Sharing the kinetic energy among the terms of the potential −0.5/r + ln r

In the continuum in three dimensions, H = −∇² + V(r) (ħ = 1, mass ½), with V(r) = −0.5/r + ln r. Bound the lowest level E for ℓ = 0, ℓ = 1 and ℓ = 3 by splitting H into two one-term problems. Errors, in brackets, are relative to the kinetic energy.

Bounds are rounded outwards (lower ones down, upper ones up), and the scaled levels ε are rounded down. Errors come from the printed numbers.

Give each term a share x of T = −∇². The lowest level of a sum is at least the sum of the lowest levels, which by scaling are 0.25ε/x for −0.5/r and [ε − ½ ln(1/x)] for ln r. Each ε is the level for coefficients of unit size. It depends on λ, where the centrifugal term is (λ² − ¼)/r². For −1/r, ε = −1/(1 + 2λ)². Validated node counts bound ε from below in the other cases. The best shares make ⟨T⟩ equal in the pieces' own ground states. Next, λ²/r² can have its own shares y, so that a piece's kinetic part is proportional to x(−d²/dr² − 1/(4r²)) + yλ²/r², and its own λ is λ√(y/x). The best y make the pieces agree on ⟨1/r²⟩ too. Moments are uncertified, as is a piece's slack, which is its energy in the true state minus its lowest level. Errors are measured from the middle of the true level's interval.

For ℓ = 0, λ = 0.5, and the true level has 0.6653623 < E < 0.6653624, ⟨T⟩ ≈ 0.707 and ⟨1/r²⟩ ≈ 1.22. With ε = −0.25 and 1.04433, equal shares give −0.1250 + 0.6978, or E ≥ 0.572 (13%), and ⟨T⟩ ≈ 0.250 and 1.00. Shares 0.297 and 0.703 give −0.21044 + 0.86813, or E ≥ 0.6576 (1.1%), with ⟨T⟩ ≈ 0.709 and 0.711, and ⟨1/r²⟩ ≈ 1.42 and 1.16. With both kinds of share:
term | x | y | own λ | ε | level | ⟨1/r²⟩ | share of slack
−0.5/r | 0.23 | 0.381 | 0.64353 | −0.191182 | −0.20781 | 1.23 | 77%
ln r | 0.77 | 0.619 | 0.44830 | 1.0014 | 0.87072 | 1.23 | 23%
This sums to E ≥ 0.6629 (0.35%), so y removes 68% of the error. The radial function exp(−½r/b) has ⟨H⟩ ≈ 0.25/b² − 0.25/b + 0.922784 + ln b. At b = 0.593 that is 0.7109 − 0.4216 + 0.4002, so E ≤ 0.690 (3.5%). The radial function exp(−½(r/b)^1.3) has ⟨H⟩ ≈ 0.58899148/b² − 0.3788316/b + 0.4647729 + ln b. At b = 0.912 that is 0.7081403 − 0.4153855 + 0.3726576, so E ≤ 0.665413 (0.0072%).

For ℓ = 1, λ = 1.5, and the true level has 1.458610 < E < 1.458611, ⟨T⟩ ≈ 0.595 and ⟨1/r²⟩ ≈ 0.182. With ε = −0.0625 and 1.64114, equal shares give −0.0313 + 1.2946, or E ≥ 1.263 (33%), and ⟨T⟩ ≈ 0.0625 and 1.00. Shares 0.162 and 0.838 give −0.09645 + 1.55277, or E ≥ 1.4563 (0.39%), with ⟨T⟩ ≈ 0.595 and 0.597, and ⟨1/r²⟩ ≈ 0.198 and 0.179. With both kinds of share:
term | x | y | own λ | ε | level | ⟨1/r²⟩
−0.5/r | 0.1 | 0.188 | 2.0567 | −0.0382457 | −0.095614 | 0.182
ln r | 0.9 | 0.812 | 1.4248 | 1.60667 | 1.553990 | 0.182
This sums to E ≥ 1.45837 (0.040%), so y removes 90% of the error. The radial function r exp(−½(r/b)^1.4) has ⟨H⟩ ≈ 0.980303/b² − 0.244552/b + 0.80463 + ln b. At b = 1.28 that is 0.598329 − 0.191056 + 1.051490, so E ≤ 1.45877 (0.027%).

For ℓ = 3, λ = 3.5, and the true level has 2.1943926 < E < 2.1943927, ⟨T⟩ ≈ 0.546 and ⟨1/r²⟩ ≈ 0.0372. With ε = −0.015625 and 2.28414, equal shares give −0.0078 + 1.9376, or E ≥ 1.929 (49%), and ⟨T⟩ ≈ 0.0156 and 1.00. Shares 0.0846 and 0.9154 give −0.0461732 + 2.2399429, or E ≥ 2.19376 (0.12%), with ⟨T⟩ ≈ 0.546 and 0.546, and ⟨1/r²⟩ ≈ 0.0390 and 0.0370. With both kinds of share:
term | x | y | own λ | ε | level | ⟨1/r²⟩
−0.5/r | 0.047 | 0.0915 | 4.8835 | −0.00862608 | −0.0458834 | 0.0371
ln r | 0.953 | 0.9085 | 3.4173 | 2.26432 | 2.2402498 | 0.0372
This sums to E ≥ 2.194366 (0.0049%), so y removes 96% of the error. The radial function r³ exp(−½(r/b)^1.4) has ⟨H⟩ ≈ 1.39232983/b² − 0.1465324/b + 1.27211638 + ln b. At b = 1.6 that is 0.54387884 − 0.09158275 + 1.74212001, so E ≤ 2.194417 (0.0045%).